Raising a lower bound with batches of operators: 6 electrons in 6 orbitals of thiazole with its C2–H7 bond stretched to 1.45 Å

Thiazole (C₃H₃NS, SMILES c1cscn1, with its heavy atoms numbered from the left), with its C2–H7 bond stretched from 1.07 to 1.45 Å. Bond lengths in Å: C1–C2 1.36; C2–S 1.72. We keep 6 electrons in 6 delocalized RHF/6-31G orbitals, named by their main parts, and freeze the other 38. Filled in the mean field: 1 = σ(C2–S) + σ(C2–H7), 2 = σ(C2–S) − σ(C2–H7), 3 = π(C1–C2). Empty: 4 = π*(C1–C2), 5 = σ*(C2–S) + σ*(C2–H7), 6 = σ*(C2–S) − σ*(C2–H7).

Let a_p and b_p remove an up and a down electron from orbital p, and E_pq = a_p†a_q + b_p†b_q. Then H = Σ h_pq E_pq + ½ Σ (pq|rs) (E_pq E_rs − δ_qr E_ps) is defined by these rounded integrals, with h_pq = h_qp and (pq|rs) = (qp|rs) = (rs|pq). Any others are set to zero. That can drop small repulsion integrals, apart from their mean field, which we add to h. With that and the rounding, this H is only a model of the active space. Energies are in millihartree.
h11 = −2874, h22 = −2490, h33 = −2198, h44 = −1894, h55 = −2008, h66 = −1972, h12 = 9, h15 = −291, h16 = −245, h25 = 241, h26 = −253, h34 = 342, h56 = 23
(11|11) = 597, (11|22) = 402, (11|33) = 356, (11|44) = 369, (11|55) = 433, (11|66) = 485, (22|22) = 519, (22|33) = 336, (22|44) = 341, (22|55) = 487, (22|66) = 419, (33|33) = 434, (33|44) = 437, (33|55) = 321, (33|66) = 361, (44|44) = 460, (44|55) = 334, (44|66) = 372, (55|55) = 511, (55|66) = 422, (66|66) = 487
(12|12) = 59, (13|13) = 22, (14|14) = 23, (15|15) = 72, (16|16) = 73, (23|23) = 12, (24|24) = 14, (25|25) = 110, (26|26) = 72, (34|34) = 124, (35|35) = 14, (36|36) = 9, (45|45) = 21, (46|46) = 11, (56|56) = 78
(11|12) = 44, (11|15) = 64, (11|16) = 42, (11|25) = −87, (11|26) = 35, (11|34) = −100, (11|56) = 65, (22|12) = −60, (22|15) = 53, (22|16) = 51, (22|25) = 8, (22|26) = 36, (22|34) = −86, (22|56) = −75, (33|15) = 56, (33|16) = 54, (33|25) = −56, (33|26) = 69, (33|34) = −2, (33|56) = −4, (44|15) = 62, (44|16) = 54, (44|25) = −63, (44|26) = 69, (44|34) = 5, (55|12) = −52, (55|15) = 66, (55|16) = 53, (55|25) = 7, (55|26) = 12, (55|34) = −95, (55|56) = −54, (66|12) = 22, (66|15) = 49, (66|16) = 52, (66|25) = −60, (66|26) = 63, (66|34) = −89, (66|56) = 13
(12|15) = −27, (12|16) = −14, (12|25) = −22, (12|34) = 11, (12|56) = 49, (13|14) = −21, (13|23) = −6, (13|24) = 9, (13|35) = 14, (13|36) = 7, (13|45) = −18, (13|46) = −9, (14|23) = 8, (14|24) = −10, (14|35) = −15, (14|36) = −7, (14|45) = 19, (14|46) = 8, (15|16) = 50, (15|25) = −41, (15|26) = 42, (15|34) = −38, (15|56) = −2, (16|25) = 4, (16|26) = 36, (16|34) = −26, (16|56) = −19, (23|24) = −12, (23|35) = −9, (23|36) = 5, (23|45) = 10, (23|46) = −5, (24|35) = 10, (24|36) = −4, (24|45) = −13, (24|46) = 4, (25|26) = −56, (25|34) = 26, (25|56) = −52, (26|34) = −24, (26|56) = −2, (35|45) = −16, (35|46) = −2, (36|45) = −2, (36|46) = −9, (45|46) = 4

E₀ is the lowest energy of this finite-basis H for 6 electrons with total spin 0. ⟨H⟩ is linear in the moments γ_pq = ⟨E_pq⟩ and Γ(pq|rs) = ⟨E_pq E_rs⟩ − δ_qr γ_ps, the spin-free one- and two-electron reduced density matrices (RDMs). As H is real, we can take the state to be real, with γ_pq = γ_qp and Γ(pq|rs) = Γ(rs|pq) = Γ(qp|sr). Minimizing ⟨H⟩ over all values of the moments that meet a chosen set of necessary conditions is a semidefinite program, and gives a lower bound (the variational 2-RDM method, or bootstrap).

Our operators are the excitations E_pq, the triplet excitations M_pq = √6 b_p†a_q, the singlet pairs S_pq = b_q a_p + b_p a_q, the triplet pairs T_pq = √6 a_q a_p, the hole pairs S† and T†, and c_p = √2 a_p and c†. The square roots only clear fractions. Averaging a state over all directions of its spin leaves γ and Γ unchanged, so we always do so, for trial states too. Then γ and Γ determine the averages of our operators' products.

The N-representability conditions that we impose are:
- Sum rules, two for the number of electrons and one for the total spin: Σ γ_pp = 6, Σ_r Γ(pq|rr) = 5γ_pq and Σ_r Γ(pr|rq) = −γ_pq.
- Box bounds: 0 ≤ γ_pp ≤ 2, 0 ≤ Γ(pp|qq) ≤ 4, and any other γ is within ±1 and Γ within ±2.
- ⟨A†A⟩ ≥ 0 for each single operator A above.
- The square O†O has ⟨O†O⟩ ≥ 0 for every real combination O of the operators in a chosen basis, so that their moment matrix ⟨A†B⟩ is positive semidefinite. It has a block for each type of operator, and the constant 1 counts as type E. Complete blocks give the P (S, T), Q (S†, T†) and G (E, M) conditions.

This H is small enough to diagonalize, so we do that first. To make a trial state, we take the main kets of the exact lowest state, and optimize and round their amplitudes. This trial state, which we don't normalize, gives an upper bound. In its kets, pq creates the singlet pair a_p†b_q† + a_q†b_p†, and pp creates a_p†b_p†.
ψ = 200|11 22 33⟩ − 33|11 22 44⟩ − 22|11 33 55⟩ + 10|11 33 56⟩ − 10|11 33 66⟩ − 9|22 33 55⟩ − 8|22 33 66⟩ − 7|12 33 55⟩ − 6|22 33 56⟩ − 5|15 26 33⟩ + 4|11 23 45⟩ + 4|11 44 55⟩ + 4|12 33 66⟩ − 4|13 22 45⟩ + 3|33 55 66⟩ − 2|11 23 46⟩ − 2|11 44 56⟩ + 2|11 44 66⟩ − 2|13 22 46⟩ − 2|16 25 33⟩ − 2|22 33 44⟩ + 2|22 44 55⟩ + |11 26 34⟩ − |12 33 44⟩ + |12 44 55⟩ + |15 22 34⟩ + |15 26 44⟩ + |16 22 34⟩ + |22 44 56⟩ + |22 44 66⟩
Its energy is U ≈ −9449.905, and its correlation energy, counted from its first ket, is 66. The orbitals hold 1.98, 1.95, 1.94, 0.06, 0.04 and 0.02 electrons, each rounded separately. By the gap we mean U minus the lower bound, and by a gain or loss a rise or fall of the lower bound. We also solve with complete blocks beforehand, and use that bound and E₀ to judge our progress and decide when to stop.

We start from 93 operators, and add 14 by a quick search that, after each solve, takes the candidate with the highest estimated gain per operator. That gives this basis:
Complete blocks: c, c†
Block E: all but E12, E13, E14, E31, E36, E41, E46, E51, E62, E63, E64 and E65
Block M: all but M15, M21, M31, M41, M51, M56, M62, M63, M64 and M65
Block S: all but S13, S15, S26, S36, S46 and S56
Block S†: all but S12†, S13†, S14†, S15†, S26†, S36† and S46†
Block T: T16, T23, T24, T25, T34, T35, T45
Block T†: T15†, T16†, T23†, T24†, T25†, T34†, T35†, T45†
The bound is then −9552.8.

For a large molecule, one solve for each operator is too slow, so here we add batches of up to 8. A candidate is an operator or small group that would give its block a negative eigenvalue at the minimizer, and its square is that of the lowest eigenvector. In each round we shortlist up to 80 candidates, by cheap estimates that use ψ. Choices are made before rounding, and ties or very near ties are broken arbitrarily. Gains, losses and computed bounds follow from the rounded gaps, so a very small gain or loss shows as zero. Moments, matrix entries, weights and other diagnostics are each rounded from unrounded values, so they can disagree in the last digits, or show as zero when small. Numbers are computed in floating point unless they are called proved. Proved bounds are rounded outwards, and the windows between them come from the printed numbers, as do percentages. By the minimizer we mean the optimal moments, taken near their analytic centre if they aren't unique.

If a square averages to −v at the minimizer, forcing it up to zero should raise the bound by about kv²/2, where k is its stiffness. A new operator often gains more than that, since it allows other squares too. One extra solve gives the stiffness of every square: 1/k = gᵀ(∇²Φ)⁻¹g, where g is the gradient of that average with respect to the independent moments, and Φ = −μ Σ log det is the interior-point solver's barrier, summed over the blocks and scalar inequalities, at the central path's point with μ = gap/200.

Candidates can overlap, if they push the minimizer the same way. With C_ij = g_iᵀ(∇²Φ)⁻¹g_j, the overlap of two is C_ij/√(C_ii C_jj), and a batch's joint estimate is the maximum of w·v − wᵀCw/2 over weights w ≥ 0. We fill batches in several ways: by violation per operator, by estimate per operator, by whatever adds most to the joint estimate per operator, and by estimate within each of the two most promising blocks, if that gives a full batch that is new. To offset the factors √6, we divide the violations in blocks M, T and T† by 3 before comparing them. We then solve again for each batch and keep the best. The gains of single candidates and pairs are shown only for comparison, and the pairs are mostly those with the lowest and highest overlaps.

The dual solution is a certificate: it writes ⟨H⟩ as the bound plus nonnegative terms, such as weighted squares. A term's slack is its value in ψ, so the slacks add up to the gap and show where the bound, or ψ, falls short. In a tight certificate, an operator's square can therefore have a large weight only if the operator nearly annihilates ψ. A certificate's split into squares isn't unique, so squares that we quote in different places can come from different splits.

Round 1. The gap is 102.9.
Terms with most slack, taking at most one from each block: the square of E26 − 0.9 E56 + 0.8 E15 − 1.28 + … with weight 58 has 18; the square of M16 − 0.59 M26 + 0.42 M34 + 0.26 M66 + … with weight 46 has 15.
The off-diagonal moments that lower the minimizer's energy most, relative to ψ, are Γ(14|35) = 1.45 (0.03 in ψ; coefficient −30 in ⟨H⟩, counting every term with this moment), Γ(15|26) = −0.57 (−0.08 in ψ; coefficient 84 in ⟨H⟩), Γ(11|56) = −0.28 (−0.03 in ψ; coefficient 130 in ⟨H⟩) and Γ(15|16) = −0.26 (−0.06 in ψ; coefficient 100 in ⟨H⟩).
The candidates in any of the batches:
add | lowest eigenvector of the enlarged matrix | eigenvalue −v | eigenvector's square in ψ | k | kv²/2 | gain
E12 | 0.7 E12 + 0.6 E56 + 0.2 E21 − 0.2 E22 + … | −0.069 | 0.033 | 850 | 2.0 | 5.5
E13 | 0.8 E13 − 0.5 E54 − 0.4 E23 − 0.06 E24 + … | −0.015 | 0.016 | 340 | <0.1 | 0.2
E14 | 0.9 E14 − 0.5 E53 + 0.1 E32 − 0.08 E24 + … | −0.74 | 0.42 | 29 | 7.9 | 15.0
E41 | 0.9 E35 − 0.5 E41 − 0.08 E23 + 0.04 E42 + … | −0.74 | 0.42 | 27 | 7.4 | 12.3
E46 | 0.7 E46 + 0.7 E45 − 0.1 E32 − 0.07 E35 + … | −0.61 | 0.024 | 36 | 6.7 | 14.0
E51 | 0.7 E26 + 0.3 E16 + 0.3 E51 + 0.3 E15 + … | −0.21 | 0.16 | 440 | 10 | 21.2
E62 | 0.7 E15 + 0.4 E26 − 0.4 E34 + 0.3 E62 + … | −0.27 | 0.19 | 500 | 18 | 30.1
E64 | 0.7 E64 + 0.7 E54 − 0.1 E23 − 0.05 E45 + … | −0.51 | 0.062 | 39 | 5.1 | 12.5
E65 | 0.7 E65 − 0.5 E16 − 0.3 E55 + 0.2 E66 + … | −0.24 | 0.042 | 340 | 10 | 18.4
M15 | 0.8 M15 + 0.4 M43 − 0.3 M34 + 0.2 M26 + … | −1.3 | 0.71 | 14 | 12 | 18.4
M51 | 0.8 M34 + 0.4 M51 − 0.2 M16 + 0.2 M25 + … | −1.2 | 0.76 | 15 | 11 | 22.6
M65 | 0.7 M65 − 0.5 M44 + 0.3 M16 + 0.3 M55 + … | −1.3 | 0.08 | 11 | 9.3 | 19.1
S13 | 0.9 S45 − 0.5 S13 + 0.07 S23 − 0.03 S24 + … | −0.63 | 0.34 | 68 | 13 | 19.9
S15 | 0.7 S15 − 0.6 S66 + 0.3 S16 − 0.1 S22 + … | −0.40 | 0.050 | 63 | 5.0 | 16.4
S46 | 0.7 S46 + 0.7 S45 − 0.1 S23 − 0.08 S35 + … | −0.44 | 0.036 | 59 | 5.7 | 9.9
S56 | 0.7 S56 − 0.6 S55 + 0.3 S12 − 0.1 S22 + … | −0.41 | 0.076 | 120 | 10 | 21.7
S12† | 0.8 S12† − 0.3 S22† + 0.3 S56† + 0.3 S11† + … | −0.22 | 0.14 | 270 | 6.5 | 13.1
S13† | 0.9 S13† − 0.5 S45† − 0.1 S23† + 0.05 S24† + … | −0.63 | 0.34 | 72 | 14 | 21.3
T36 | 0.7 T36 + 0.7 T35 − 0.2 T24 + 0.05 T45 + … | −0.42 | 0.065 | 32 | 2.8 | 6.8
Some pairs of them:
one | other | overlap | gain from both
E12 | E51 | −0.44 | 35.4
E13 | E65 | −0.02 | 18.4
E14 | E41 | 0.98 | 16.3
E46 | E64 | 0.98 | 14.3
The batches:
filled by | candidates | sum of estimates | joint estimate | gain
most violated | E14; E41; S13; S13†; E46; E64; S46; M65 | 69.1 | 21 | 43.1
highest estimates | E62; S13†; S13; M15; M51; S56; E51; E65 | 98 | 43 | 82.2
best joint estimate | E62; S56; S13†; S15; E12; S12†; T36; E13 | 58.3 | 53 | 75.7
block E only | E62; E51; E65; E14; E41; E46; E64; E12 | 67.1 | 39 | 78.5
We keep E51, E62, E65, M15, M51, S13, S56 and S13†.

Round 2. The gap is 20.73.
Off the diagonal, the energy is lowered most by Γ(26|26) = −0.18 (−0.10 in ψ; coefficient 72 in ⟨H⟩), Γ(11|25) = 0.030 (0.000 in ψ; coefficient −174 in ⟨H⟩), Γ(25|25) = −0.25 (−0.21 in ψ; coefficient 110 in ⟨H⟩) and γ16 = 0.008 (0.000 in ψ; coefficient −490 in ⟨H⟩).
The candidates in any of the batches:
add | eigenvector | −v | in ψ | k | kv²/2 | gain
E12 | 0.6 E12 + 0.3 E56 + 0.3 E66 − 0.3 E55 + … | −0.024 | 0.0040 | 5800 | 1.7 | 3.66
E13 | 0.8 E13 − 0.6 E54 − 0.2 E23 + 0.1 E45 + … | −0.034 | 0.012 | 2000 | 1.2 | 1.53
E14 | 0.7 E14 + 0.6 E32 + 0.3 E45 − 0.1 E24 + … | −0.077 | 0.020 | 51 | 0.15 | 0.37
E31 | 0.6 E45 − 0.6 E31 + 0.4 E24 + 0.3 E32 + … | −0.025 | 0.019 | 510 | 0.16 | 0.76
E36 | 0.7 E36 − 0.6 E35 − 0.2 E45 − 0.2 E24 + … | −0.094 | 0.017 | 160 | 0.71 | 0.98
E46 | 0.8 E46 + 0.4 E45 − 0.4 E35 − 0.2 E32 + … | −0.068 | 0.016 | 190 | 0.44 | 1.03
E63 | E24 + 0.2 E54 − 0.1 E63 + 0.08 E23 + … | −0.015 | 0.023 | 990 | 0.11 | 0.15
E64 | 0.7 E64 − 0.4 E23 + 0.3 E54 + 0.3 E35 + … | −0.026 | 0.047 | 200 | 0.07 | 0.18
M21 | 0.6 M34 + 0.5 M33 − 0.3 M12 − 0.3 M21 + … | −0.012 | 0.019 | 700 | 0.05 | 0.20
M31 | 0.7 M24 − 0.6 M31 − 0.4 M13 − 0.07 M14 + … | −0.12 | 0.065 | 29 | 0.21 | 0.63
M41 | 0.6 M14 − 0.5 M36 − 0.4 M35 − 0.09 M41 + … | −0.042 | 0.044 | 580 | 0.51 | 0.53
M56 | 0.7 M56 + 0.5 M33 − 0.4 M44 + 0.3 M34 + … | −0.18 | 0.025 | 30 | 0.49 | 1.19
M62 | 0.6 M26 − 0.5 M34 − 0.5 M25 − 0.1 M62 + … | −0.11 | 0.066 | 570 | 3.4 | 3.75
M63 | 0.5 M24 + 0.5 M14 − 0.4 M46 + 0.05 M63 + … | −0.012 | 0.038 | 370 | 0.03 | 0.14
M64 | 0.6 M46 + 0.6 M35 − 0.4 M24 + 0.2 M64 + … | −0.011 | 0.046 | 270 | 0.02 | 0.06
M65 | 0.6 M65 + 0.5 M33 − 0.4 M44 + 0.3 M34 + … | −0.16 | 0.040 | 36 | 0.46 | 1.05
S15 | 0.7 S44 + 0.6 S15 − 0.3 S34 − 0.2 S25 + … | −0.032 | 0.021 | 1100 | 0.56 | 0.91
S36 | 0.7 S36 − 0.5 S35 − 0.4 S45 − 0.3 S24 + … | −0.059 | 0.027 | 300 | 0.52 | 0.70
S46 | 0.8 S46 + 0.4 S45 − 0.3 S35 − 0.1 S13 + … | −0.072 | 0.023 | 340 | 0.88 | 1.37
S12† | 0.7 S12† + 0.6 S34† − 0.2 S22† + 0.09 S11† + … | −0.086 | 0.0045 | 200 | 0.74 | 1.78
S15† | 0.7 S15† + 0.4 S33† − 0.4 S25† − 0.4 S34† + … | −0.023 | 0.010 | 1700 | 0.45 | 0.69
S26† | 0.6 S26† + 0.5 S33† − 0.5 S34† − 0.4 S25† + … | −0.019 | 0.0092 | 650 | 0.12 | 0.16
Some pairs of them:
one | other | overlap | gain from both
E13 | E14 | −0.26 | 3.00
E14 | M31 | 0.93 | 0.76
M31 | S12† | 0.90 | 2.34
M62 | M65 | −0.01 | 4.76
The batches:
filled by | candidates | sum of estimates | joint estimate | gain
most violated | E36; S12†; E14; S46; E46; S36; M56; M65 | 4.39 | 2.1 | 6.39
highest estimates | M62; E12; E13; S46; S12†; E36; S15; S36 | 9.71 | 7.0 | 10.99
best joint estimate | M62; E13; S12†; S15; E12; S46; S15†; S26† | 9.05 | 7.2 | 11.54
block M only | M62; M41; M56; M65; M31; M21; M63; M64 | 5.17 | 4.5 | 6.27
block E only | E12; E13; E36; E46; E31; E14; E63; E64 | 4.54 | 3.5 | 8.80
We keep E12, E13, M62, S15, S46, S12†, S15† and S26†. Since E12 puts an electron into the nearly full σ(C2–S) + σ(C2–H7), it nearly annihilates ψ, and its square averages to only 0.022 there. The new certificate has E12 in the square of E12 − 0.94 E22 + 0.31 E65 + 3.18 + …, with weight 88, and its cross terms with E12 supply 54 of the coefficient 98 of Γ(12|56) in ⟨H⟩.

Round 3. The gap is 9.19.
Terms with most slack: the square of E15 + 0.97 E16 + 0.9 E26 − 0.48 E34 + … with weight 105 has 1.1; the square of M44 + 0.6 M16 + 0.46 M15 − 0.38 M34 + … with weight 31 has 0.7; the square of S44 + 0.44 S55 + 0.4 S66 − 0.33 S25 + … with weight 35 has 0.6.
Off the diagonal, the energy is lowered most by Γ(11|25) = 0.025 (0.000 in ψ; coefficient −174 in ⟨H⟩), Γ(16|16) = −0.12 (−0.08 in ψ; coefficient 73 in ⟨H⟩), Γ(15|34) = 0.091 (0.058 in ψ; coefficient −76 in ⟨H⟩) and γ16 = 0.005 (0.000 in ψ; coefficient −490 in ⟨H⟩).
The candidates in any of the batches:
add | eigenvector | −v | in ψ | k | kv²/2 | gain
E14 | 0.7 E14 − 0.4 E32 + 0.4 E23 − 0.2 E24 + … | −0.016 | 0.015 | 210 | 0.03 | 0.11
E31 | 0.5 E13 − 0.5 E31 + 0.4 E45 − 0.4 E24 + … | −0.014 | 0.014 | 600 | 0.06 | 0.50
E36 | 0.6 E36 + 0.5 E54 − 0.3 E13 + 0.2 E35 + … | −0.027 | 0.013 | 37 | 0.01 | 0.03
E46 | 0.8 E46 − 0.6 E35 − 0.3 E32 − 0.05 E54 + … | −0.018 | 0.011 | 300 | 0.05 | 0.10
E64 | 0.6 E35 − 0.6 E64 + 0.4 E13 + 0.3 E23 + … | −0.041 | 0.015 | 37 | 0.03 | 0.38
M21 | 0.5 M12 + 0.5 M21 − 0.4 M22 − 0.4 M34 + … | −0.022 | 0.016 | 890 | 0.22 | 0.29
M56, M65 | 0.6 M56 + 0.4 M65 + 0.4 M34 − 0.3 M33 + … | −0.045 | 0.011 | 160 | 0.16 | 0.88
M64 | 0.7 M46 + 0.4 M64 + 0.4 M45 − 0.2 M35 + … | −0.021 | 0.058 | 120 | 0.03 | 0.06
S26 | 0.6 S26 + 0.6 S44 + 0.3 S66 + 0.2 S34 + … | −0.0046 | 0.0087 | 650 | 0.01 | 0.04
S36 | 0.6 S45 − 0.6 S36 − 0.4 S35 + 0.2 S14 + … | −0.014 | 0.010 | 450 | 0.04 | 0.05
S46† | S13† + 0.3 S24† + 0.09 S23† − 0.06 S46† + … | −0.0061 | 0.0073 | 6200 | 0.12 | 0.12
T15 | 0.8 T16 + 0.6 T15 − 0.3 T34 − 0.07 T25 | −0.0060 | 0.0085 | 2100 | 0.04 | 0.05
T56 | 0.8 T34 − 0.7 T56 + 0.04 T25 + … | −0.074 | 0.0049 | 4.8 | 0.01 | 0.01
T12† | 0.8 T34† + 0.6 T12† + 0.07 T25† − 0.03 T15† + … | −0.035 | 0.0047 | 26 | 0.02 | 0.03
T26† | 0.5 T26† − 0.5 T25† + 0.5 T15† − 0.4 T34† + … | −0.019 | 0.0041 | 200 | 0.04 | 1.05
Some pairs of them:
one | other | overlap | gain from both
E31 | E36 | 0.02 | 0.51
E36 | T56 | 0.99 | 0.03
E64 | T56 | 0.99 | 0.38
M64 | S36 | −0.32 | 0.14
The batches:
filled by | candidates | sum of estimates | joint estimate | gain
most violated | E64; E36; T56; E46; E14; S36; E31; T12† | 0.25 | 0.13 | 1.58
highest estimates | M21; S46†; M56, M65; E31; S36; E46; T15 | 0.69 | 0.48 | 2.29
best joint estimate | M21; M56, M65; T26†; E31; S26; S46†; M64 | 0.64 | 0.62 | 2.29
We keep E31, M21, M56, M64, M65, S26, S46† and T26†. Since E31 puts an electron into the nearly full π(C1–C2), it nearly annihilates ψ, and its square averages to only 0.060 there. The new certificate has E31 in the square of E13 − 0.74 E54 + 0.56 E45 − 0.4 E31 + …, with weight 31, and its cross terms with E31 supply −14 of the coefficient −36 of Γ(13|45) in ⟨H⟩.

Round 4. The gap is 6.90.
The candidates in any of the batches:
add | eigenvector | −v | in ψ | k | kv²/2 | gain
E14 | 0.7 E14 − 0.5 E24 + 0.3 E23 − 0.3 E32 + … | −0.0026 | 0.0085 | 1700 | 0.01 | 0.01
E46 | 0.8 E46 − 0.4 E31 − 0.3 E32 + 0.3 E23 + … | −0.023 | 0.013 | 1800 | 0.48 | 0.48
E64 | 0.6 E13 + 0.5 E23 − 0.5 E64 − 0.2 E32 + … | −0.021 | 0.015 | 1300 | 0.29 | 0.39
M31, M41, M63 | 0.8 M14 + 0.3 M13 − 0.3 M24 + 0.3 M35 + … | −0.0051 | 0.017 | 1600 | 0.02 | 0.05
M41 | 0.8 M14 − 0.6 M24 + 0.3 M13 − 0.04 M41 + … | −0.0034 | 0.018 | 1600 | 0.01 | 0.02
S14† | 0.7 S13† − 0.6 S23† − 0.4 S14† + 0.08 S35† + … | −0.0024 | 0.0055 | 8500 | 0.02 | 0.06
S36† | 0.9 S23† + 0.5 S13† + 0.2 S24† − 0.04 S36† + … | −0.00010 | 0.0035 | 4800 | <0.01 | 0.00
T14, T36 | 0.8 T36 − 0.3 T14 + 0.3 T35 + 0.2 T45 + … | −0.0077 | 0.034 | 730 | 0.02 | 0.02
T26 | 0.8 T34 + 0.5 T26 + 0.2 T16 − 0.03 T25 | −0.0040 | 0.0084 | 1900 | 0.02 | 0.04
T12† | 0.8 T34† + 0.5 T12† − 0.2 T15† + 0.1 T26† + … | −0.0071 | 0.0064 | 170 | <0.01 | 0.01
Some pairs of them:
one | other | overlap | gain from both
E14 | E46 | 0.20 | 0.50
E14 | T12† | 0.79 | 0.02
E46 | T14, T36 | 0.75 | 0.48
M31, M41, M63 | T26 | −0.24 | 0.11
The batches:
filled by | candidates | sum of estimates | joint estimate | gain
most violated | E46; E64; E14; S14†; T12†; T26; T14, T36 | 0.84 | 0.50 | 0.79
highest estimates | E46; E64; S14†; T26; T14, T36; M41; E14 | 0.85 | 0.50 | 0.79
best joint estimate | E46; S14†; M31, M41, M63; S36†; E64; T26 | 0.83 | 0.52 | 0.78
We keep E14, E46, E64, S14†, T14, T26, T36 and T12†. The new certificate has E64 in the square of E46 + 0.78 E13 + 0.48 E23 − 0.47 E64 + …, with weight 17, and its cross terms with E64 supply −12 of the coefficient −18 of Γ(13|46) in ⟨H⟩.

With 32 operators added, the bound is −9456.02 and the gap is 6.11. We stop here, because little is left to gain in this way.

To judge what completing one block would gain, we can add up kv²/2 over the negative eigenvectors that it would have at the last minimizer:
block | lowest eigenvalue | Σ kv²/2 | gain
E | −0.0055 | 0.10 | 0.24
M | −0.0016 | <0.01 | 0.00
S | −0.00011 | <0.01 | 0.00
S† | −0.000017 | <0.01 | 0.00
T | −0.00090 | <0.01 | 0.01
T† | −0.0000046 | <0.01 | 0.00
Completing every block, which gives all of P, Q and G, would leave a gap of 5.85. Adding the T1 and T2 conditions as well, ⟨O†O + OO†⟩ ≥ 0 for every cubic O, would leave 0.998.

The sum-of-squares certificate for the conditions that we chose, rounded to rational numbers and verified in exact arithmetic, proves E₀ ≥ −9456.02. These are some of its main squares:
weight | operator | slack
208 | E16 + 0.61 E15 + 0.43 E26 + 0.23 E25 + … | 0.4
188 | E22 + 0.82 E55 − 0.75 E56 − 2.85 + … | 0.4
137 | E25 − 0.72 E26 − 0.44 E15 + 0.42 + … | 0.4
123 | E33 + 0.99 E44 + 0.72 E34 − 2 + … | 0.3
39 | M34 − 0.18 M43 + 0.15 M22 + 0.14 M55 + … | 0.2
34 | M25 − 0.55 M26 − 0.28 M15 − 0.15 M52 + … | 0.1
The sum E33 + E44 counts the electrons in π(C1–C2) and π*(C1–C2) together, and that number fluctuates much less than its parts: its variance is 0.0006 in ψ, against 0.11 for E33 alone.
To see why M34 and M43 go together, note that M34|11 22 44⟩ = −M43|11 22 33⟩. These kets have amplitudes −33 and 200 in ψ, so they cancel in M34 − 0.17 M43. Its square averages to 0.0063 in ψ, against 0.16 for M34 alone.
Note that M25|11 33 55⟩ = −M52|11 22 33⟩. These kets have amplitudes −22 and 200 in ψ, so they cancel in M25 − 0.11 M52. Its square averages to 0.029 in ψ, against 0.10 for M25 alone.

With the trial state, we have proved −9456.02 ≤ E₀ ≤ −9449.90, a window of 6.12, or 9.3% of ψ's correlation energy. Our earlier diagonalization gave E₀ ≈ −9450.80, so the lower bound is off by 5.22 and the upper by 0.90.